Raising a lower bound with many small moment matrices: 5 electrons in 4 orbitals of the radical [CH2]N=C=C with its N–C3 bond stretched to 1.65 Å

The radical C₃H₄N (SMILES [CH2]N=C=C, with its heavy atoms numbered from the left), with its N–C3 bond stretched from 1.22 to 1.65 Å. Bond lengths in Å: C1–N 1.30. We keep 5 electrons in 4 localized ROHF/cc-pVDZ orbitals of the doublet, and freeze the other 24. Filled in the mean field: 1 = sp(N), 2 = π(C1–N). Half filled: 3 = p(C3). Empty: 4 = π*(C1–N).

Let a_p and b_p remove an up and a down electron from orbital p, and E_pq = a_p†a_q + b_p†b_q. Then H = Σ h_pq E_pq + ½ Σ (pq|rs) (E_pq E_rs − δ_qr E_ps) is defined by these rounded integrals, with h_pq = h_qp and (pq|rs) = (qp|rs) = (rs|pq). Any others are set to zero. That can drop small repulsion integrals. With that and the rounding, this H is only a model of the active space. Energies are in millihartree.
h11 = −2470, h22 = −2112, h33 = −1386, h44 = −1756, h12 = −4, h13 = −78, h14 = −19, h23 = −13, h24 = 382, h34 = 54
(11|11) = 732, (11|22) = 474, (11|33) = 287, (11|44) = 470, (22|22) = 493, (22|33) = 249, (22|44) = 491, (33|33) = 503, (33|44) = 250, (44|44) = 521
(12|12) = 32, (13|13) = 12, (14|14) = 35, (23|23) = 14, (24|24) = 148, (34|34) = 22
(11|13) = 52, (11|14) = 8, (11|24) = −157, (11|34) = −7, (22|12) = 2, (22|13) = 29, (22|14) = 5, (22|23) = −24, (22|24) = −55, (22|34) = −31, (33|12) = −6, (33|13) = −29, (33|14) = −4, (33|23) = 39, (33|24) = −38, (33|34) = 58, (44|12) = 2, (44|13) = 28, (44|14) = 7, (44|23) = −29, (44|24) = −26, (44|34) = −38
(12|13) = 2, (12|14) = −31, (12|23) = 2, (12|34) = −4, (13|23) = −6, (13|24) = −12, (13|34) = −8, (14|23) = −4, (23|24) = −22, (23|34) = 14, (24|34) = −22

E₀ is the lowest energy of this finite-basis H for N↑ = 3 up and N↓ = 2 down electrons. Write u_p = a_p†a_p and d_p = b_p†b_p for the occupations. ⟨H⟩ is linear in the moments, the expectation values of normal-ordered products, which make up the reduced density matrices (RDMs). As H is real, we can take the state to be real, so that a product and its adjoint have the same moment. Minimizing ⟨H⟩ over all values of the moments that meet a chosen set of necessary conditions is a semidefinite program, and gives a lower bound (the variational 2-RDM method, or bootstrap).

The N-representability conditions that we impose are:
- Sum rules: ⟨(N↑ − 3)X⟩ = ⟨(N↓ − 2)X⟩ = 0, where X is 1, a_p†a_q or b_p†b_q.
- Box bounds: a product of occupations has a moment between 0 and 1, and any other moment is within ±0.5.
- ⟨A†A⟩ ≥ 0 for each single operator A that is a product of one or two creators or annihilators.
- The square O†O has ⟨O†O⟩ ≥ 0 for every real combination O of the operators in a chosen basis, so that their moment matrix ⟨A†B⟩ is positive semidefinite. It has a block for each way of changing N↑ and N↓: a†a (with b†b and 1), a†b, b†a, aa, ba, bb, a†a†, a†b†, b†b†, a, b, a† and b†. Complete blocks give the P (pair), Q (hole pair) and G (particle–hole) conditions.

This H is small enough to diagonalize, so we do that first. To make a trial state, we take the main kets of the exact lowest state, and optimize and round their amplitudes. This trial state, which we don't normalize, gives an upper bound. In its kets, pq creates the singlet pair a_p†b_q† + a_q†b_p†, pp creates a_p†b_p†, and a lone p creates a_p†.
ψ = 500|11 22 3⟩ − 103|11 44 3⟩ − 30|11 23 4⟩ − 22|11 33 4⟩ − 22|11 44 2⟩ − 15|22 34 1⟩ − 15|22 44 3⟩ − 7|11 22 4⟩ − 7|11 24 3⟩ − 7|14 22 3⟩ − 7|24 33 1⟩ + 6|22 33 1⟩ + 3|13 44 2⟩ − 3|14 33 2⟩
Its energy is U ≈ −6482.276, and its correlation energy, counted from its first ket, is 35. The orbitals hold 2.00, 1.91, 1.00 and 0.10 electrons, each rounded separately. By the gap we mean U minus the lower bound, and by a gain or loss a rise or fall of the lower bound. We also solve with complete blocks beforehand, and use that bound and E₀ to judge our progress and decide when to stop.

We start with these operators in the basis:
Complete blocks: a†a†, a†b†, b†b†
The bound is then −6550.0.

Small matrices are cheaper than large ones, so instead of enlarging that basis we now choose small sets of operators of one type, and require each set's own moment matrix to be positive semidefinite. Sets may overlap. A step can start a new set, extend one, or merge two, and its cost is the number of new entries below the diagonal. At each step we look for moves that would rule out the current minimizer, and shortlist them by cheap estimates that use ψ. We try each candidate by solving again, and keep the one that gains most for its cost. Those that we show or work through are picked afterwards: the best of each sort of move, and a random sample of the others. Choices are made before rounding, and ties or very near ties are broken arbitrarily. Gains, losses and computed bounds follow from the rounded gaps, so a very small gain or loss shows as zero. Moments, matrix entries, weights and other diagnostics are each rounded from unrounded values, so they can disagree in the last digits, or show as zero when small. Numbers are computed in floating point unless they are called proved. Proved bounds are rounded outwards, and the windows between them come from the printed numbers, as do percentages. By the minimizer we mean the optimal moments, taken near their analytic centre if they aren't unique.

Steps 1 to 9, showing only what we keep:
step | gap | choice | cost | gain
1 | 67.7 | start {a3†b3, a4†b3} | 1 | 27.3
2 | 40.4 | start {a3†b3, a4†b4} | 1 | 12.4
3 | 27.97 | merge {a3†b3, a4†b3} and {a3†b3, a4†b4} | 1 | 7.16
4 | 20.81 | start {a2†b3, a4†b4} | 1 | 5.63
5 | 15.18 | start {a3†b4, a4†b3} | 1 | 2.69
6 | 12.49 | start {a2†b2, a4†b4} | 1 | 2.40
7 | 10.09 | start {a2†b4, a4†b3} | 1 | 2.17
8 | 7.92 | start {a2†b4, a4†b2} | 1 | 2.93
9 | 4.99 | start {a3†b4, a4†b2} | 1 | 0.89

The dual solution is a certificate: it writes ⟨H⟩ as the bound plus nonnegative terms, such as weighted squares. A term's slack is its value in ψ, so the slacks add up to the gap and show where the bound, or ψ, falls short. In a tight certificate, an operator's square can therefore have a large weight only if the operator nearly annihilates ψ. A certificate's split into squares isn't unique, so squares that we quote in different places can come from different splits.

Step 10. The gap is 4.10. We try 18 candidates, and show 5.
Slack in each block or other part of the certificate, leaving out any that rounds to zero: single operators 0.01, a†b 0.88, a†b† 2.21, b†b† 1.00.
Terms with most slack, taking at most one from each block: the square of a2†b4† − 0.78 a2†b1† + 0.48 a1†b1† − 0.41 a3†b1† + … with weight 78 has 1.3; the square of b1†b2† + 0.4 b1†b4† + 0.19 b1†b3† − 0.12 b3†b4† + … with weight 62 has 0.8.
candidate | a violated O | ⟨O†O⟩ | in ψ | cost | gain
merge {a3†b3, a4†b3, a4†b4} and {a2†b4, a4†b3} | a4†b4 − 0.8 a2†b4 | −0.15 | 0.031 | 2 | 1.26
add a2†b3 to {a3†b4, a4†b3} | a2†b3 + a4†b3 | −0.21 | 0.003 | 2 | 1.01
add a2†b4 to {a2†b2, a4†b4} | a4†b4 − 0.8 a2†b4 | −0.15 | 0.031 | 2 | 1.11
add a2†b3 to {a2†b4, a4†b3} | a2†b3 + a4†b3 | −0.21 | 0.003 | 2 | 1.05
start {a2†b3, a4†b3} | a2†b3 + a4†b3 | −0.21 | 0.003 | 1 | 0.92
We start {a2†b3, a4†b3}.

Step 11. The gap is 3.18. We try 25 candidates, and show 8.
candidate | a violated O | ⟨O†O⟩ | in ψ | cost | gain
merge {a3†b4, a4†b3} and {a2†b4, a4†b2} | a2†b4 + 0.8 a4†b3 − 0.2 a4†b2 | −0.022 | 0.0002 | 4 | 0.76
merge {a2†b4, a4†b3} and {a2†b4, a4†b2} | a2†b4 + 0.8 a4†b3 − 0.2 a4†b2 | −0.022 | 0.0002 | 1 | 0.50
merge {a2†b4, a4†b2} and {a2†b3, a4†b3} | a2†b4 + 0.9 a4†b3 + 0.2 a2†b3 − 0.2 a4†b2 | −0.025 | 0.0003 | 4 | 0.55
add a3†b3 to {a3†b4, a4†b3} | a4†b3 − 0.9 a3†b4 − 0.8 a3†b3 | −0.0089 | 0.00024 | 2 | 0.25
add a1†b3 to {a2†b4, a4†b3} | a1†b3 + 0.9 a4†b3 | −0.036 | 0.0002 | 2 | 0.16
add a4†b2 to {a2†b4, a4†b3} | a2†b4 + 0.8 a4†b3 − 0.2 a4†b2 | −0.022 | 0.0002 | 2 | 0.50
add a4†b4 to {a2†b4, a4†b2} | a2†b4 − a4†b4 − 0.2 a4†b2 | −0.020 | 0.0007 | 2 | 0.17
start {a1†b4, a4†b4} | a1†b4 − a4†b4 | −0.045 | 0.0003 | 1 | 0.18
We merge {a2†b4, a4†b3} and {a2†b4, a4†b2}.

Step 12. The gap is 2.679. We try 22 candidates, and show 8.
The minimizer has ⟨d4a2†a4⟩ = −0.004 (0.003 in ψ; coefficient −52 in ⟨H⟩, counting every term with this moment) and ⟨b2†b4⟩ = −0.038 (−0.023 in ψ; coefficient 764 in ⟨H⟩). For A = a2†b4, B = a4†b4 and C = a4†b2,
⟨A†A⟩ = ⟨d4⟩ − ⟨u2d4⟩ = 0.039
⟨A†B⟩ = −⟨d4a2†a4⟩ = 0.004, ⟨B†B⟩ = ⟨d4⟩ − ⟨u4d4⟩ = 0.001
⟨A†C⟩ = −⟨a2†b2†b4a4⟩ = 0.192, ⟨B†C⟩ = ⟨b2†b4⟩ − ⟨u4b2†b4⟩ = −0.026, ⟨C†C⟩ = ⟨d2⟩ − ⟨u4d2⟩ = 0.94
So O = A − B − 0.2C has ⟨O†O⟩ = −0.018, against 0.0007 in ψ.
candidate | a violated O | ⟨O†O⟩ | in ψ | cost | gain
merge {a3†b3, a4†b3, a4†b4} and {a2†b4, a4†b2, a4†b3} | a2†b4 − a4†b4 − 0.2 a4†b2 | −0.018 | 0.0007 | 4 | 0.538
add a4†b2 to {a3†b3, a4†b3, a4†b4} | a3†b3 − 0.9 a4†b3 − 0.1 a4†b2 | −0.0084 | 0.0019 | 3 | 0.454
add a1†b4 to {a2†b3, a4†b4} | a1†b4 − a4†b4 | −0.047 | 0.0003 | 2 | 0.205
add a3†b3 to {a3†b4, a4†b3} | a4†b3 − 0.9 a3†b4 − 0.7 a3†b3 | −0.0070 | 0.00012 | 2 | 0.199
add a4†b1 to {a2†b3, a4†b3} | a2†b3 + a4†b3 + 0.1 a4†b1 | −0.012 | 0.0071 | 2 | 0.094
add a3†b4 to {a2†b4, a4†b2, a4†b3} | a2†b4 − a3†b4 − 0.25 a4†b2 | −0.0073 | 0.00002 | 3 | 0.259
add a4†b4 to {a2†b4, a4†b2, a4†b3} | a2†b4 − a4†b4 − 0.2 a4†b2 | −0.018 | 0.0007 | 3 | 0.193
start {a1†b4, a4†b4} | a1†b4 − a4†b4 | −0.047 | 0.0003 | 1 | 0.186
We start {a1†b4, a4†b4}.

Step 13. The gap is 2.493. We try 25 candidates, and show 6.
Terms with most slack: the square of a2†b1† + 0.6 a4†b2† − 0.48 a3†b2† + 0.44 a3†b1† + … with weight 90 has 0.6; the square of b1†b2† + 0.18 b1†b3† − 0.15 b1†b4† − 0.09 b3†b4† + … with weight 94 has 0.6; the square of a4†b3 − 0.59 a3†b3 + 0.36 a4†b4 with weight 153 has 0.26.
The minimizer has ⟨d4a2†a4⟩ = −0.004 (0.003 in ψ; coefficient −52 in ⟨H⟩) and ⟨b2†b4⟩ = −0.039 (−0.023 in ψ; coefficient 764 in ⟨H⟩). For A = a2†b4, B = a4†b4 and C = a4†b2,
⟨A†A⟩ = ⟨d4⟩ − ⟨u2d4⟩ = 0.039
⟨A†B⟩ = −⟨d4a2†a4⟩ = 0.004, ⟨B†B⟩ = ⟨d4⟩ − ⟨u4d4⟩ = 0.001
⟨A†C⟩ = −⟨a2†b2†b4a4⟩ = 0.192, ⟨B†C⟩ = ⟨b2†b4⟩ − ⟨u4b2†b4⟩ = −0.027, ⟨C†C⟩ = ⟨d2⟩ − ⟨u4d2⟩ = 0.94
So O = A − B − 0.2C has ⟨O†O⟩ = −0.018, against 0.0007 in ψ.
candidate | a violated O | ⟨O†O⟩ | in ψ | cost | gain
merge {a3†b3, a4†b3, a4†b4} and {a2†b4, a4†b2, a4†b3} | a2†b4 − a4†b4 − 0.2 a4†b2 | −0.018 | 0.0007 | 4 | 0.550
add a4†b4 to {a3†b4, a4†b2} | a3†b4 + a4†b4 + 0.1 a4†b2 | −0.013 | 0.0021 | 2 | 0.371
add a3†b4 to {a2†b4, a4†b2, a4†b3} | a2†b4 − a3†b4 − 0.3 a4†b2 | −0.0059 | 0.0024 | 3 | 0.266
add a4†b3 to {a1†b4, a4†b4} | a1†b4 + 0.8 a4†b3 | −0.015 | 0.0005 | 2 | 0.016
start {a2†a4, b1†b3, b4†b2} | a2†a4 − b1†b3 + 0.3 b4†b2 | −0.039 | 0.014 | 3 | 0.405
start {a3†a4, b1†b4, b3†b2} | b1†b4 + 0.9 a3†a4 + 0.2 b3†b2 | −0.016 | 0.021 | 3 | 0.359
We add a4†b4 to {a3†b4, a4†b2}.

Step 14. The gap is 2.122. We try 26 candidates, and show 9.
Slack by part: single operators 0.02, a†b 0.29, a†b† 1.01, b†b† 0.80.
The minimizer has ⟨a3†b2†b4a4⟩ = 0.051 (0.042 in ψ; coefficient −44 in ⟨H⟩) and ⟨d4a2†a3⟩ = 0.0066 (0.0086 in ψ; coefficient −58 in ⟨H⟩). For A = a2†b4, B = a3†b4 and C = a4†b2,
⟨A†A⟩ = ⟨d4⟩ − ⟨u2d4⟩ = 0.0390
⟨A†B⟩ = −⟨d4a2†a3⟩ = −0.0066, ⟨B†B⟩ = ⟨d4⟩ − ⟨u3d4⟩ = 0.0029
⟨A†C⟩ = −⟨a2†b2†b4a4⟩ = 0.192, ⟨B†C⟩ = −⟨a3†b2†b4a4⟩ = −0.051, ⟨C†C⟩ = ⟨d2⟩ − ⟨u4d2⟩ = 0.95
So O = A − B − 0.26C has ⟨O†O⟩ = −0.0070, against 0.00012 in ψ.
candidate | a violated O | ⟨O†O⟩ | in ψ | cost | gain
merge {a2†b3, a4†b4} and {a3†b4, a4†b2, a4†b4} | a4†b4 + 0.9 a2†b3 + 0.6 a3†b4 + 0.1 a4†b2 | −0.0069 | 0.00049 | 2 | 0.232
merge {a3†b4, a4†b3} and {a2†b4, a4†b2, a4†b3} | a2†b4 − a3†b4 − 0.26 a4†b2 | −0.0070 | 0.00012 | 2 | 0.255
add a2†b4 to {a2†b2, a4†b4} | a2†b2 − 0.5 a4†b4 + 0.3 a2†b4 | −0.0027 | 0.00086 | 2 | 0.154
add a1†b4 to {a2†b3, a4†b3} | a1†b4 + 0.9 a4†b3 | −0.020 | 0.0004 | 2 | 0.026
add a3†b4 to {a2†b4, a4†b2, a4†b3} | a2†b4 − a3†b4 − 0.26 a4†b2 | −0.0070 | 0.00012 | 3 | 0.255
add a2†b3 to {a3†b4, a4†b2, a4†b4} | a4†b4 + 0.8 a2†b3 + 0.07 a4†b2 | −0.0041 | 0.00048 | 3 | 0.232
add a2†b4 to {a3†b4, a4†b2, a4†b4} | a2†b4 − 0.9 a4†b4 − 0.2 a4†b2 | −0.010 | 0.0006 | 3 | 0.286
start {a1†a4, b4†b3} | a1†a4 − 0.8 b4†b3 | −0.014 | 0.0047 | 1 | 0.015
start {a2†a4, b1†b3, b4†b2} | a2†a4 − b1†b3 + 0.3 b4†b2 | −0.029 | 0.014 | 3 | 0.354
We merge {a3†b4, a4†b3} and {a2†b4, a4†b2, a4†b3}.

Step 15. The gap is 1.867. We try 26 candidates, and show 7.
Terms with most slack: the square of b1†b2† + 0.1 b1†b3† − 0.08 b3†b4† − 0.07 b1†b4† + … with weight 105 has 0.51; the square of a2†b1† + 0.52 a2†b2† − 0.51 a1†b1† + 0.4 a4†b2† + … with weight 113 has 0.45.
candidate | a violated O | ⟨O†O⟩ | in ψ | cost | gain
merge {a2†b3, a4†b4} and {a2†b2, a4†b4} | a2†b2 − 0.9 a4†b4 − 0.7 a2†b3 | −0.0052 | 0.00045 | 1 | 0.104
add a1†b4 to {a3†b3, a4†b3, a4†b4} | a1†b4 + a4†b3 | −0.022 | 0.0004 | 3 | 0.023
add a1†b3 to {a2†b2, a4†b4} | a1†b3 + 0.9 a4†b4 | −0.013 | 0.0006 | 2 | 0.010
add a2†b4 to {a2†b2, a4†b4} | a2†b2 + 0.2 a2†b4 | −0.0015 | 0.00021 | 2 | 0.148
add a1†b4 to {a2†b3, a4†b3} | a1†b4 + a4†b3 | −0.022 | 0.0004 | 2 | 0.025
start {a2†a4, b1†b3, b4†b2} | b1†b3 − 0.9 a2†a4 − 0.3 b4†b2 | −0.023 | 0.016 | 3 | 0.325
start {a1†b4, a4†b3} | a1†b4 + a4†b3 | −0.022 | 0.0004 | 1 | 0.022
We start {a2†a4, b1†b3, b4†b2}.

Step 16. The gap is 1.542. We try 25 candidates, and show 8.
candidate | a violated O | ⟨O†O⟩ | in ψ | cost | gain
merge {a2†b3, a4†b4} and {a2†b2, a4†b4} | a2†b2 − 0.9 a4†b4 − 0.8 a2†b3 | −0.0064 | 0.00044 | 1 | 0.112
merge {a2†b3, a4†b4} and {a3†b4, a4†b2, a4†b4} | a4†b4 + 0.9 a2†b3 + 0.3 a3†b4 + 0.1 a4†b2 | −0.0064 | 0.0011 | 2 | 0.156
add u1 to {a2†a4, b1†b3, b4†b2} | a2†a4 − b1†b3 + 0.25 b4†b2 − 0.1 u1 | −0.0079 | 0.0073 | 3 | 0.166
add u2 to {a2†a4, b1†b3, b4†b2} | a2†a4 − b1†b3 + 0.25 b4†b2 − 0.1 u2 | −0.0095 | 0.0063 | 3 | 0.197
add d2 to {a2†a4, b1†b3, b4†b2} | a2†a4 − 0.9 b1†b3 + 0.25 b4†b2 − 0.1 d2 | −0.0066 | 0.0062 | 3 | 0.156
add a4†b2 to {a2†b3, a4†b4} | a4†b4 + 0.9 a2†b3 + 0.1 a4†b2 | −0.0054 | 0.0021 | 2 | 0.105
add a2†b4 to {a2†b2, a4†b4} | a2†b2 + 0.3 a2†b4 | −0.0018 | 0.00042 | 2 | 0.124
start {a4†a2, b1†b3, b2†b4} | b1†b3 − b2†b4 − 0.2 a4†a2 | −0.027 | 0.0008 | 3 | 0.201
We merge {a2†b3, a4†b4} and {a2†b2, a4†b4}.

Step 17. The gap is 1.430. We try 25 candidates, and show 6.
Slack by part: single operators 0.02, a†a 0.18, a†b 0.16, a†b† 0.76, b†b† 0.31.
candidate | a violated O | ⟨O†O⟩ | in ψ | cost | gain
merge {a3†b3, a4†b3, a4†b4} and {a1†b4, a4†b4} | a1†b4 + a4†b3 | −0.022 | 0.0004 | 2 | 0.022
merge {a3†b4, a4†b2, a4†b4} and {a2†b4, a3†b4, a4†b2, a4†b3} | a2†b4 − 0.9 a4†b4 − 0.2 a4†b2 − 0.2 a4†b3 | −0.0086 | 0.00049 | 2 | 0.074
add u2 to {a2†a4, b1†b3, b4†b2} | a2†a4 − b1†b3 + 0.25 b4†b2 − 0.1 u2 | −0.0090 | 0.0063 | 3 | 0.183
add a4†a2 to {a2†a4, b1†b3, b4†b2} | b1†b3 − 0.8 a2†a4 − 0.2 b4†b2 − 0.05 a4†a2 | −0.0019 | 0.0065 | 3 | 0.052
start {a4†a2, b1†b3, b2†b4} | b1†b3 − b2†b4 − 0.2 a4†a2 | −0.028 | 0.0008 | 3 | 0.206
start {a1†b3, a4†b4} | a1†b3 + 0.9 a4†b4 | −0.013 | 0.0006 | 1 | 0.005
We start {a4†a2, b1†b3, b2†b4}.

Step 18. The gap is 1.224. We try 26 candidates, and show 7.
Terms with most slack: the square of a2†b1† − 0.69 a1†b1† + 0.63 a4†b1† + 0.49 a4†b2† + … with weight 70 has 0.37; the square of b1†b3 − 0.92 a2†a4 − 0.24 b4†b2 with weight 28 has 0.22; the square of a4†b3 + 0.58 a4†b4 − 0.34 a3†b3 with weight 107 has 0.09.
The minimizer has ⟨d1⟩ = 0.992 (0.998 in ψ) and ⟨b1†b4⟩ = 0.019 (0.015 in ψ; coefficient −38 in ⟨H⟩). For A = a1†b1 and B = a1†b4,
⟨A†A⟩ = ⟨d1⟩ − ⟨u1d1⟩ = 0
⟨A†B⟩ = ⟨b1†b4⟩ − ⟨u1b1†b4⟩ = 0.00079, ⟨B†B⟩ = ⟨d4⟩ − ⟨u1d4⟩ = 0.0009
So O = A − 0.6B has ⟨O†O⟩ = −0.00062, against 0.00010 in ψ.
candidate | a violated O | ⟨O†O⟩ | in ψ | cost | gain
merge {a2†a4, b1†b3, b4†b2} and {a4†a2, b1†b3, b2†b4} | b1†b3 − 0.7 b2†b4 − 0.6 a2†a4 − 0.2 a4†a2 − 0.2 b4†b2 | −0.0068 | 0.0079 | 4 | 0.147
add u2 to {a2†a4, b1†b3, b4†b2} | a2†a4 − b1†b3 + 0.25 b4†b2 − 0.1 u2 | −0.0086 | 0.0063 | 3 | 0.194
add d2 to {a2†a4, b1†b3, b4†b2} | a2†a4 − b1†b3 + 0.3 b4†b2 − 0.1 d2 | −0.0074 | 0.012 | 3 | 0.193
add a4†b3 to {a1†b4, a4†b4} | a1†b4 + a4†b3 | −0.023 | 0.0004 | 2 | 0.023
start {a1†b1, a1†b4} | a1†b1 − 0.6 a1†b4 | −0.00062 | 0.00010 | 1 | 0.063
start {a1†b1, a4†b1} | a1†b1 − 0.02 a4†b1 | −0.00045 | 0.00010 | 1 | 0.053
start {a1†b4, a4†b3} | a1†b4 + a4†b3 | −0.023 | 0.0004 | 1 | 0.023
We add u2 to {a2†a4, b1†b3, b4†b2}.

Step 19. The gap is 1.030. We try 24 candidates, and show 6.
candidate | a violated O | ⟨O†O⟩ | in ψ | cost | gain
merge {a3†b4, a4†b2, a4†b4} and {a2†b4, a3†b4, a4†b2, a4†b3} | a2†b4 − 0.9 a4†b4 − 0.2 a4†b2 − 0.2 a4†b3 | −0.0058 | 0.00049 | 2 | 0.069
add a4†b1 to {a1†b4, a4†b4} | a1†b4 − 0.04 a4†b1 | −0.00050 | 0.00013 | 2 | 0.079
add a2†b2 to {a2†b4, a3†b4, a4†b2, a4†b3} | a2†b2 + 0.2 a2†b4 | −0.00070 | 0.00021 | 4 | 0.109
start {a1†b3, a4†b4} | a1†b3 + a4†b4 | −0.018 | 0.0007 | 1 | 0.008
start {a1†b4, a4†b1} | a1†b4 − 0.04 a4†b1 | −0.00050 | 0.00013 | 1 | 0.065
start {a1†b4, a4†b3} | a1†b4 + a4†b3 | −0.024 | 0.0004 | 1 | 0.025
We start {a1†b4, a4†b1}.

Step 20. The gap is 0.965. We try 20 candidates, and show 6.
The minimizer has ⟨u2b1†b3⟩ = −0.032 (−0.012 in ψ; coefficient 58 in ⟨H⟩) and ⟨u4d3⟩ = 0.0095 (0.0064 in ψ). For A = a4†b3, B = a2†b3 and C = a2†b1,
⟨A†A⟩ = ⟨d3⟩ − ⟨u4d3⟩ = 0.0012
⟨A†B⟩ = −⟨d3a2†a4⟩ = −0.0022, ⟨B†B⟩ = ⟨d3⟩ − ⟨u2d3⟩ = 0.0040
⟨A†C⟩ = −⟨a2†b3†b1a4⟩ = 0.0071, ⟨B†C⟩ = ⟨b1†b3⟩ − ⟨u2b1†b3⟩ = 0.004, ⟨C†C⟩ = ⟨d1⟩ − ⟨u2d1⟩ = 0.042
So O = A + 0.5B − 0.2C has ⟨O†O⟩ = −0.0020, against 0.0017 in ψ.
candidate | a violated O | ⟨O†O⟩ | in ψ | cost | gain
merge {a3†b3, a4†b3, a4†b4} and {a1†b4, a4†b4} | a1†b4 + a4†b3 | −0.041 | 0.0004 | 2 | 0.044
merge {a3†b4, a4†b2, a4†b4} and {a2†b4, a3†b4, a4†b2, a4†b3} | a2†b4 − 0.9 a4†b4 − 0.2 a4†b2 − 0.2 a4†b3 | −0.0058 | 0.00049 | 2 | 0.071
add a2†b1 to {a2†b3, a4†b3} | a4†b3 + 0.5 a2†b3 − 0.2 a2†b1 | −0.0020 | 0.0017 | 2 | 0.040
add a1†b4 to {a2†b4, a3†b4, a4†b2, a4†b3} | a1†b4 + a4†b3 | −0.041 | 0.0004 | 4 | 0.089
add a2†b3 to {a1†b4, a4†b1} | a1†b4 − 0.7 a2†b3 − 0.06 a4†b1 | −0.0033 | 0.0010 | 2 | 0.177
start {a1†b4, a4†b3} | a1†b4 + a4†b3 | −0.041 | 0.0004 | 1 | 0.040
We add a2†b3 to {a1†b4, a4†b1}.

Step 21. The gap is 0.788. We try 25 candidates, and show 6.
Slack by part: a†a 0.13, a†b 0.17, a†b† 0.36, b†b† 0.13.
Terms with most slack: the square of a2†b1† − 0.75 a1†b1† + 0.54 a4†b1† + 0.51 a4†b2† + … with weight 74 has 0.23; the square of a2†a4 − 0.96 b1†b3 + 0.24 b4†b2 − 0.07 u2 with weight 30 has 0.13; the square of a4†b3 + 0.58 a4†b4 − 0.34 a3†b3 with weight 106 has 0.09.
The minimizer has ⟨a2†b3†b4a3⟩ = −0.005 (−0.012 in ψ; coefficient 28 in ⟨H⟩). For A = a2†b4, B = a3†b3 and C = a4†b2,
⟨A†A⟩ = ⟨d4⟩ − ⟨u2d4⟩ = 0.039
⟨A†B⟩ = −⟨a2†b3†b4a3⟩ = 0.0049, ⟨B†B⟩ = ⟨d3⟩ − ⟨u3d3⟩ = 0.006
⟨A†C⟩ = −⟨a2†b2†b4a4⟩ = 0.192, ⟨B†C⟩ = −⟨a3†b2†b3a4⟩ = 0.062, ⟨C†C⟩ = ⟨d2⟩ − ⟨u4d2⟩ = 0.95
So O = A + 0.9B − 0.3C has ⟨O†O⟩ = −0.011, against 0.0023 in ψ.
candidate | a violated O | ⟨O†O⟩ | in ψ | cost | gain
merge {a3†b3, a4†b3, a4†b4} and {a2†b4, a3†b4, a4†b2, a4†b3} | a2†b4 + a3†b3 − 0.3 a3†b4 − 0.3 a4†b2 | −0.015 | 0.0014 | 6 | 0.200
add a4†a2 to {u2, a2†a4, b1†b3, b4†b2} | b1†b3 − 0.8 a2†a4 − 0.2 b4†b2 + 0.07 u2 − 0.03 a4†a2 | −0.00093 | 0.0037 | 4 | 0.031
add a2†b1 to {a3†b3, a4†b3, a4†b4} | a4†b3 + 0.4 a4†b4 − 0.2 a2†b1 | −0.00056 | 0.0011 | 3 | 0.060
add a4†b2 to {a3†b3, a4†b3, a4†b4} | a3†b3 − 0.9 a4†b3 − 0.9 a4†b4 − 0.1 a4†b2 | −0.0047 | 0.0018 | 3 | 0.117
add a3†b4 to {a2†b3, a4†b3} | a4†b3 + 0.7 a2†b3 − 0.6 a3†b4 | −0.0013 | 0.00054 | 2 | 0.019
start {a2†b4, a3†b3, a4†b2} | a2†b4 + 0.9 a3†b3 − 0.3 a4†b2 | −0.011 | 0.0023 | 3 | 0.029
We add a4†b2 to {a3†b3, a4†b3, a4†b4}.

Step 22. The gap is 0.671. We try 25 candidates, and show 8.
candidate | a violated O | ⟨O†O⟩ | in ψ | cost | gain
merge {a3†b4, a4†b2, a4†b4} and {a2†b4, a3†b4, a4†b2, a4†b3} | a2†b4 − 0.9 a4†b4 − 0.2 a4†b2 − 0.2 a4†b3 | −0.0050 | 0.00049 | 2 | 0.050
add a2†b4 to {a3†b4, a4†b2, a4†b4} | a2†b4 − 0.9 a4†b4 − 0.2 a4†b2 | −0.0047 | 0.00056 | 3 | 0.050
add a2†b2 to {a2†b4, a3†b4, a4†b2, a4†b3} | a2†b2 + 0.2 a2†b4 | −0.00076 | 0.00021 | 4 | 0.097
add a4†b4 to {a2†b4, a3†b4, a4†b2, a4†b3} | a2†b4 − 0.9 a4†b4 − 0.2 a4†b2 | −0.0047 | 0.00056 | 4 | 0.050
add a4†b3 to {a2†b2, a2†b3, a4†b4} | a4†b3 + 0.9 a4†b4 + 0.7 a2†b3 | −0.0027 | 0.0019 | 3 | 0.048
start {a1†b3, a4†b4} | a1†b3 + 0.9 a4†b4 | −0.0058 | 0.00057 | 1 | 0.003
start {a2†b2, a2†b4} | a2†b2 + 0.2 a2†b4 | −0.00076 | 0.00021 | 1 | 0.012
start {a2†b4, a3†b3, a4†b2} | a2†b4 + 0.9 a3†b3 − 0.3 a4†b2 | −0.0088 | 0.0023 | 3 | 0.019
We merge {a3†b4, a4†b2, a4†b4} and {a2†b4, a3†b4, a4†b2, a4†b3}.

Step 23. The gap is 0.621. We try 25 candidates, and show 7.
The minimizer has ⟨u2b2†b3⟩ = 0.008 (0.001 in ψ; coefficient −48 in ⟨H⟩). For A = a2†b2, B = a2†b3 and C = a4†b2,
⟨A†A⟩ = ⟨d2⟩ − ⟨u2d2⟩ = 0.0015
⟨A†B⟩ = ⟨b2†b3⟩ − ⟨u2b2†b3⟩ = 0.0007, ⟨B†B⟩ = ⟨d3⟩ − ⟨u2d3⟩ = 0.0035
⟨A†C⟩ = −⟨d2a2†a4⟩ = −0.043, ⟨B†C⟩ = −⟨a2†b2†b3a4⟩ = −0.047, ⟨C†C⟩ = ⟨d2⟩ − ⟨u4d2⟩ = 0.95
So O = A + 0.6B + 0.08C has ⟨O†O⟩ = −0.0017, against 0.00034 in ψ.
candidate | a violated O | ⟨O†O⟩ | in ψ | cost | gain
merge {a3†b3, a4†b2, a4†b3, a4†b4} and {a2†b4, a3†b4, a4†b2, a4†b3, a4†b4} | a2†b4 + 0.9 a3†b3 − 0.3 a3†b4 − 0.3 a4†b2 | −0.011 | 0.0015 | 2 | 0.033
add b3†b1 to {a4†a2, b1†b3, b2†b4} | b2†b4 − 0.8 b1†b3 + 0.23 a4†a2 − 0.04 b3†b1 | −0.0012 | 0.0018 | 3 | 0.012
add u3 to {u2, a2†a4, b1†b3, b4†b2} | a2†a4 − b1†b3 + 0.24 b4†b2 − 0.17 u2 + 0.1 u3 | −0.00057 | 0.0040 | 4 | 0.016
add b3†b2 to {u2, a2†a4, b1†b3, b4†b2} | a2†a4 − 0.6 b1†b3 + 0.22 b4†b2 − 0.06 u2 − 0.05 b3†b2 | −0.0020 | 0.00093 | 4 | 0.093
add a1†b3 to {a2†b2, a2†b3, a4†b4} | a1†b3 + 0.9 a4†b4 | −0.0061 | 0.00057 | 3 | 0.014
add a4†b2 to {a2†b2, a2†b3, a4†b4} | a2†b2 + 0.6 a2†b3 + 0.08 a4†b2 | −0.0017 | 0.00034 | 3 | 0.025
start {a2†b2, a2†b4} | a2†b2 + 0.2 a2†b4 | −0.00062 | 0.00021 | 1 | 0.010
We add b3†b2 to {u2, a2†a4, b1†b3, b4†b2}.

Steps 24 to 27, showing only what we keep:
step | gap | choice | cost | gain
24 | 0.528 | merge {a3†b3, a4†b2, a4†b3, a4†b4} and {a2†b4, a3†b4, a4†b2, a4†b3, a4†b4} | 2 | 0.042
25 | 0.486 | add a3†b1 to {a2†b2, a2†b3, a4†b4} | 3 | 0.046
26 | 0.440 | merge {a2†b3, a4†b3} and {a2†b2, a2†b3, a3†b1, a4†b4} | 3 | 0.028
27 | 0.412 | add b3†b1 to {u2, a2†a4, b1†b3, b3†b2, b4†b2} | 5 | 0.037

We stop here to keep the program small. We end with 6 sets and 47 entries, for which the bound is −6482.651 and the gap is 0.375:
set | loss if removed
a4†a2, b1†b3, b2†b4 | 0.151
u2, a2†a4, b1†b3, b3†b1, b3†b2, b4†b2 | 0.749
a1†b4, a4†b4 | 0.386
a1†b4, a2†b3, a4†b1 | 0.223
a2†b4, a3†b3, a3†b4, a4†b2, a4†b3, a4†b4 | 38.4
a2†b2, a2†b3, a3†b1, a4†b3, a4†b4 | 1.821
Merging all the sets of each type would take 83 entries and leave a gap of 0.195.

Completing every block, which gives all of P, Q and G, would leave a gap of 0.028. Adding the T1 and T2 conditions as well, ⟨O†O + OO†⟩ ≥ 0 for every cubic O, would leave 0.028.

The sum-of-squares certificate for the conditions that we chose, rounded to rational numbers and verified in exact arithmetic, proves E₀ ≥ −6482.651. These are some of its main squares:
weight | operator | slack
586 | a1†b1† + 0.05 a2†b2† − 0.05 a2†b4† − 0.05 a4†b2† + … | 0.018
425 | a2†b2† + 0.2 a4†b4† − 0.08 a2†b4† − 0.06 a4†b2† + … | 0.006
326 | a3†b3† + 0.23 a2†b3† + 0.21 a3†b2† − 0.18 a1†b3† + … | 0.001
201 | a3†b4 − 0.19 a2†b4 + 0.17 a4†b4 − 0.11 a4†b3 + … | 0.010
182 | a2†b4 − 0.21 a4†b2 + 0.08 a4†b3 + 0.05 a3†b3 + … | 0.005
84 | a2†a4 − 0.4 b1†b3 + 0.21 b4†b2 − 0.05 u2 + … | 0.036
Since a1†b1† puts an electron into the nearly full sp(N), it nearly annihilates ψ, and its square averages to only 0.0009 there.
To see why a2†b2† and a4†b4† go together, note that a2†b2†|11 44 3⟩ = a4†b4†|11 22 3⟩. These kets have amplitudes −103 and 500 in ψ, so they cancel in a2†b2† + 0.21 a4†b4†. Its square averages to 0.0019 in ψ, against 0.042 for a2†b2† alone.
Since a3†b2† puts an electron into the nearly full π(C1–N), it nearly annihilates ψ, and its square averages to only 0.0053 there.

With the trial state, we have proved −6482.651 ≤ E₀ ≤ −6482.275, a window of 0.376, or 1.1% of ψ's correlation energy. Our earlier diagonalization gave E₀ ≈ −6482.303, so the lower bound is off by 0.348 and the upper by 0.028.